He⁺ in a spherical cavity with a screening cloud: hypervirial bounds

In atomic units, H = −½∇² − 2/r + 1 − (4/27)r² acts in the 3D continuum region r < 1.5, with ψ = 0 at r = 1.5. The terms after the first two are the potential of a uniform cloud of charge −1 that fills the ball. Use moments of the density to locate E, the lowest level with ℓ = 1, and its force on the wall at r = R = 1.5, meaning −∂E/∂R at fixed potential. Levels are counted within that sector.

Bounds, including intermediate ones, are rounded outwards (lower ones down, upper ones up), and the e at which the search starts is rounded down. Gaps come from the printed numbers.

With r = 1.5x and e = 4.5E, u = r × (radial function) obeys −u″ + Qu = eu, where Q = 2/x² − 6/x + 9/2 − (3/2)x². Let ∫u² dx = 1 and w = u′(1)². For g(0) = 0, the commutator with g∂ + ∂g gives ⟨Dg⟩ = g(1)w, where Dg = ½g‴ + 2(e − Q)g′ − Q′g. So
  g = x: w = 2e + 6⟨1/x⟩ − 9 + 6⟨x²⟩
  g = x²: w = 4e⟨x⟩ − 4⟨1/x⟩ + 18 − 18⟨x⟩ + 9⟨x³⟩
  g = x³: w = 6e⟨x²⟩ − 5 + 30⟨x⟩ − 27⟨x²⟩ + 12⟨x⁴⟩
  g = x⁴: w = 8e⟨x³⟩ + 42⟨x²⟩ − 36⟨x³⟩ + 15⟨x⁵⟩
  g = x⁵: w = 10e⟨x⁴⟩ + 14⟨x²⟩ + 54⟨x³⟩ − 45⟨x⁴⟩ + 18⟨x⁶⟩
  g = x⁶: w = 12e⟨x⁵⟩ + 40⟨x³⟩ + 66⟨x⁴⟩ − 54⟨x⁵⟩ + 21⟨x⁷⟩
  g = x⁷: w = 14e⟨x⁶⟩ + 81⟨x⁴⟩ + 78⟨x⁵⟩ − 63⟨x⁶⟩ + 24⟨x⁸⟩
If Dg > 0 inside and g(1) ≤ 0, the two sides have opposite signs, so no level has that e. Dg is linear in e, so checking two energies excludes all between. The windows below are placed knowing the levels, from local-energy bounds.

The terms 1 − (4/27)r² are at least 2/3. Removing the wall at r = 1.5 lowers every level, to the Coulomb level n = 1 + 1 = 2, so E ≥ −2²/(2·2²) + 2/3 ≥ 0.1666. The search therefore starts at e = 0.

g = x − 2x² + x³ has g(1) = 0 and
  x·Dg = e(2x − 8x² + 6x³) + 14 − 50x + 66x² − 21x³ − 18x⁴ + 12x⁵.
At e = 0 that is 14 − 50x + 66x² − 21x³ − 18x⁴ + 12x⁵, whose coefficients of x^j(1 − x)^(5 − j) are 14, 20, 6, 17, 8, 3.
At e = 3 that is 14 − 44x + 42x² − 3x³ − 18x⁴ + 12x⁵, which stays above 0.44 on 0 < x < 1, coming closest near x = 0.70.
This excludes 0 ≤ e ≤ 3.

g = x − 2x² + x⁴ has g(1) = 0 and
  x·Dg = e(2x − 8x² + 8x⁴) + 14 − 45x + 36x² + 48x³ − 54x⁴ + 15x⁶.
At e = 3 that is 14 − 39x + 12x² + 48x³ − 30x⁴ + 15x⁶, which stays above 1.8 on 0 < x < 1, coming closest near x = 0.53.
At e = 5 that is 14 − 35x − 4x² + 48x³ − 14x⁴ + 15x⁶, which stays above 0.65 on 0 < x < 1, coming closest near x = 0.55.
This excludes 3 ≤ e ≤ 5.

g = 3x + 4x² − 22x³ + 29x⁵ − 14x⁶ has g(1) = 0 and
  x·Dg = e(6x + 16x² − 132x³ + 290x⁵ − 168x⁶) + 2 + 155x − 732x² + 1018x³ + 1042x⁴ − 2493x⁵ + 756x⁶ + 522x⁷ − 294x⁸.
At e = 5 that is 2 + 185x − 652x² + 358x³ + 1042x⁴ − 1043x⁵ − 84x⁶ + 522x⁷ − 294x⁸, which stays above 1.9 on 0 < x < 1, coming closest near x = 0.
At e = 8 that is 2 + 203x − 604x² − 38x³ + 1042x⁴ − 173x⁵ − 588x⁶ + 522x⁷ − 294x⁸, which stays above 0.44 on 0 < x < 1, coming closest near x = 0.54.
This excludes 5 ≤ e ≤ 8.

g = 2x + 2x² − 182x³ + 783x⁴ − 1295x⁵ + 945x⁶ − 255x⁷ has g(1) = 0 and
  x·Dg = e(4x + 8x² − 1092x³ + 6264x⁴ − 12950x⁵ + 11340x⁶ − 3570x⁷) + 4 + 928x − 5496x² + 19682x³ − 60300x⁴ + 97806x⁵ − 59175x⁶ − 7245x⁷ + 19845x⁸ − 6120x⁹.
At e = 24 that is 4 + 1024x − 5304x² − 6526x³ + 90036x⁴ − 212994x⁵ + 212985x⁶ − 92925x⁷ + 19845x⁸ − 6120x⁹, which stays above 0.9 on 0 < x < 1, coming closest near x = 0.36.
At e = 27 that is 4 + 1036x − 5280x² − 9802x³ + 108828x⁴ − 251844x⁵ + 247005x⁶ − 103635x⁷ + 19845x⁸ − 6120x⁹, which stays above 0.81 on 0 < x < 1, coming closest near x = 0.74.
This excludes 24 ≤ e ≤ 27.

Local-energy bounds show that the lowest level is the only one between e = 8 and 24, with the next Δ ≈ 36.6 higher. For each degree of g, linear programs extend chains of excluded windows inwards from those two values until the steps become small, each aimed part of the way to the known level and checked exactly. On what is left, any g with g(1) = 1 puts w between the extremes of Dg.
degree | new windows | e ≥ | e ≤ | gap/Δ | w ≥ | w ≤ | seconds
4 | 0 | 8 | 24 | 0.44 | 20 | 55 | 0.07
6 | 3 | 9 | 24 | 0.41 | 23 | 55 | 0.1
8 | 13 | 12.3 | 13.9 | 0.044 | 29.7 | 32.9 | 0.4
10 | 25 | 12.6521 | 12.6569 | 1.3e-4 | 30.3035 | 30.3135 | 0.7
12 | 15 | 12.6524 | 12.6554 | 8.2e-5 | 30.3040 | 30.3103 | 0.6
The best of these give 2.81164 ≤ E ≤ 2.81232, and the force w/(2R³) = w/6.75 lies between 4.48948 and 4.49042.

The eigenfunction has e ≈ 12.65, ⟨1/x⟩ ≈ 1.992, ⟨x⟩ ≈ 0.5608 and ⟨x²⟩ ≈ 0.3410 (uncertified), so the first relation reads w ≈ 25.30 + 11.95 − 9.00 + 2.05 ≈ 30.3.